Classical spins with Kitaev and Dzyaloshinskii–Moriya terms on the triangular lattice, with J₁, K₁ and D₁

The infinite triangular lattice consists of the integer points (x, y), with metric R² = x² + xy + y². Each site has a classical unit vector S in three dimensions, and each pair of class 1 has the energy J₁ S·S′ + K₁ S_γS′_γ + D₁ n·(S×S′). For the separation (x, y) from S to S′, n is the shortest integer vector along (x + y, −x, −y), and γ is the axis on which n vanishes.

class | R² | example | pairs per site
1 | 1 | (0,0) to (1,0) | 3

Bound the ground-state energy per site, E₀, for (J₁, K₁, D₁) = (1, −3, 1), (1, −3, −6), (1, −6, −3) and (−5, −2, 6).

Decimal bounds, including those on singular values, are rounded outwards (lower ones down, upper ones up). Gaps come from the printed bounds.

The Luttinger–Tisza method relaxes |S| = 1 on every site to ⟨|S|²⟩ = 1 on average. The energy is then a quadratic form in Fourier modes, so E₀ ≥ min λ(k), where λ is the lowest eigenvalue of Λ = ½ Σ M e^(ik·r), summed over the separations r, with M the matrix of a bond S·MS′. Here k·r = ux + vy. The nonzero upper entries are
Λ(x,x) = J₁(cos u + cos(u−v) + cos v) + K₁ cos(u−v)
Λ(x,y) = D₁(i sin(u−v) − i sin v)
Λ(x,z) = D₁(i sin u + i sin(u−v))
Λ(y,y) = J₁(cos u + cos(u−v) + cos v) + K₁ cos v
Λ(y,z) = D₁(i sin u + i sin v)
Λ(z,z) = J₁(cos u + cos(u−v) + cos v) + K₁ cos u

Symmetric points of the zone, with some exact eigenvalues, are:
k₁ = (0°, 0°): 3J₁ + K₁ (×3)
k₂ = (180°, 0°): −J₁ − K₁ (×2), K₁ − J₁
k₃ = (−120°, 120°): (−3J₁ − K₁)/2 (×3)

For (1, −3, 1), the largest singular value of M is 3 in class 1, so term by term E₀ ≥ −3·3 = −9.
In floating point, λ = 0, −4, 0 at the symmetric points. The least found is −4, at k₂. A grid of N steps along each reciprocal period misses at most B(2π/N)²/8, where B sums bounds on Λ's second derivatives in those phases. With B = 12, the grids N = 8, 64, 8192 (refined only where needed, in interval arithmetic) each have the least λ = −4, and so prove E₀ ≥ −4.93, −4.015, −4.0001, in 0.1 s.
Collinear spins with periods (1,0), (−1,2), pointing along [0,0,1] at (0,0); [0,0,−1] at (0,1), have energies per site, coupling by coupling, of (−1, −3, 0) and E = −4. So −4.0001 ≤ E₀ ≤ −4. Relative to the size of the upper bound, the gaps were 125% (terms) and 0.0025% (Luttinger–Tisza, all from the grid and rounding).

For (1, −3, −6), the largest singular value of M is 10 in class 1, so term by term E₀ ≥ −3·10 = −30.
Here λ = 0, −4, 0 at the symmetric points. The least found is −14.5524, at k = (106°, 53°). With B = 42, the grids N = 8, 64, 8192 have the least λ = −14.2835, −14.5488, −14.55239, and so prove E₀ ≥ −17.6, −14.600, −14.5524. The eigenvector there is elliptical, with axis ratio 0.92.
Coplanar spins, optimized in the 34-site cell with periods (1,1), (17,−17) (directions not listed), have energies (0.929922, −0.567781, −14.894238) and E ≤ −14.5320. So −14.5524 ≤ E₀ ≤ −14.5320. The gaps were 106% (terms) and 0.14% (Luttinger–Tisza).

For (1, −6, −3), the largest singular value of M is at most 7.691 in class 1, so term by term E₀ ≥ −3·7.691 ≥ −23.08.
Here λ = −3, −7, 3/2 at the symmetric points. The least found is −8.3874, at k = (79°, 0°). With B = 30, the grids N = 8, 64, 8192 have the least λ = −8.3083, −8.3874, −8.3874, and so prove E₀ ≥ −10.7, −8.424, −8.3875. The eigenvector there is elliptical, with axis ratio 0.77.
Noncoplanar spins, optimized in the 14-site cell with periods (1,0), (−7,14) (directions not listed), have energies (1.42889, −3.28827, −6.46577) and E ≤ −8.3251. So −8.3875 ≤ E₀ ≤ −8.3251. The gaps were 177% (terms) and 0.75% (Luttinger–Tisza).

For (−5, −2, 6), the largest singular value of M is at most 11.393 in class 1, so term by term E₀ ≥ −3·11.393 ≥ −34.18.
Here λ = −17, 3, 17/2 at the symmetric points. The least found is −24.1232, at k = (59.9°, 30°). With B = 60, the grids N = 8, 64, 8192 have the least λ = −23.9795, −24.1141, −24.12317, and so prove E₀ ≥ −28.7, −24.187, −24.1232, in 0.1 s.
Coplanar spins, optimized in the 12-site cell with periods (1,1), (6,−6) (directions not listed), have energies (−11.15916, −1.37189, −11.58933) and E ≤ −24.1203. So −24.1232 ≤ E₀ ≤ −24.1203. The gaps were 42% (terms) and 0.012% (Luttinger–Tisza).